Exactly solvable pieces for the SU(4) Heisenberg model on the breathing kagome lattice, J = (1/2, 1)

SU(4) spins, each with four colours, sit on the infinite breathing kagome lattice. Its 2D cell has three sites (A1 to A3), and A2(1,−1) is A2 shifted by (1,−1) cells. Each cell's six bonds form two symmetry classes:
class 1, J₁ = 1/2: A1–A2, A1–A3, A2–A3 (making triangles)
class 2, J₂ = 1: A1–A2(1,−1), A1–A3(0,−1), A2–A3(−1,0) (making triangles)
H = Σ J Pᵢⱼ counts each bond once, and Pᵢⱼ swaps two sites' colours. Bound the ground-state energy per site, e.

Decimal bounds are rounded outwards (lower ones down, upper ones up). Gaps and percentages come from the printed numbers.

Let pₖ be the mean of ⟨P⟩ over class k. The classes have 1 and 1 bonds per site, so e = (1/2)p₁ + p₂. An operator inequality on a small piece, averaged over its symmetry copies, constrains p₁ and p₂ in any state. Minimizing e under such constraints gives a lower bound. A piece's sites are numbered as listed. The sum C of all swaps within a set equals Σ (column − row) over the boxes of its Young diagram, which has at most four rows, and subsets' diagrams combine by the Littlewood–Richardson rule. Diagrams are given by row lengths, in the order of the C terms.

Single bonds allow −1 ≤ p₁, p₂ ≤ 1, so e ≥ −3/2, with the optimum p = (−1, −1).

Stars.
(a) On the four-arm star {A1, A2, A3, A3(0,−1), A2(1,−1)}, P₁₂+P₁₃+P₁₄+P₁₅ = C(1…5) − C(2…5) has minimum −3, at [2,1³] [2,1,1] (C = −5, −2), and next −2, for example at [2,2,1] [2,2] (C = −2, 0). Its bonds 1–2, 1–3 (class 1) and 1–4, 1–5 (class 2) give 2p₁ + 2p₂ ≥ −3, which the last optimum's −4 violates.
By p₂ ≥ −1 and (a), e = (1/2)p₂ + (1/4)(2p₁ + 2p₂) ≥ −1/2 − 3/4 = −5/4, now at p = (−1/2, −1).

Simplices gain nothing, as p = (−1/2, −1) still satisfies both inequalities kept for these pieces: 3p₂ ≥ −3, from equal weights on the triangle {A1, A3(0,−1), A2(1,−1)}; and 3p₁ ≥ −3, from equal weights on the triangle {A1, A2, A3}.

Pieces with weighted inner bonds gain nothing, as p = (−1/2, −1) still satisfies all 12 inequalities kept for these pieces, which aren't listed here.

Trial states give upper bounds.
A group of n sites, antisymmetrized in n colours, has P = −1 inside. Between groups of n and m sites with s colours in common, ⟨P⟩ = s/(nm).
Colour {A1, A3(0,−1), A2(1,−1)} with 1,2,3, {A2, A3(−1,0), A1(−1,1)} with 2,3,4 and {A3, A1(0,1), A2(1,0)} with 1,2,4, and repeat by (1,1) and (1,−2). Then p₁ = 2/9 and p₂ = −1, so e ≤ −8/9 < −0.8888.
Random colours have e = 3/8, and the trial state gains 91/72 on that.

Each row keeps the pieces above it, except in the last column. Gaps run from the exact fractions above to the −8/9 of the trial state, relative to that gain.
pieces added | inequalities kept for these pieces (the strongest for each left side) | e ≥ | gap | e ≥ from these and single bonds
single bonds | 4 | −1.5000 | 48% | −1.5000
stars | 5 | −1.2500 | 29% | −1.2500
simplices | 2 | −1.2500 | 29% | −1.5000
pieces with weighted inner bonds | 12 | −1.2500 | 29% | −1.5000
Of the inequalities kept in all rows together, 16 aren't printed above, as no bound in the table needs them.

So −1.2500 ≤ e ≤ −0.8888. The trial state leaves slack 0 in p₂ ≥ −1 and 13/9 in (a). Multiplied by 1/2 and 1/4, that is 0% and 100% of the gap of 13/36. With e ≤ −8/9, single bonds and the lettered inequalities force p₁ ≤ 0.223; p₂ ≤ −0.388. Separable pairs have p₂ ≥ 0, so there are entangled bonds in class 2.

Varying J₁ alone needs no new inequality. The bound is then a broken line:
J₁ | optimal p | e ≥
0 to 1 | (−1/2, −1) | −1 − (1/2)J₁
1 to 2 | (−1, −1/2) | −1/2 − J₁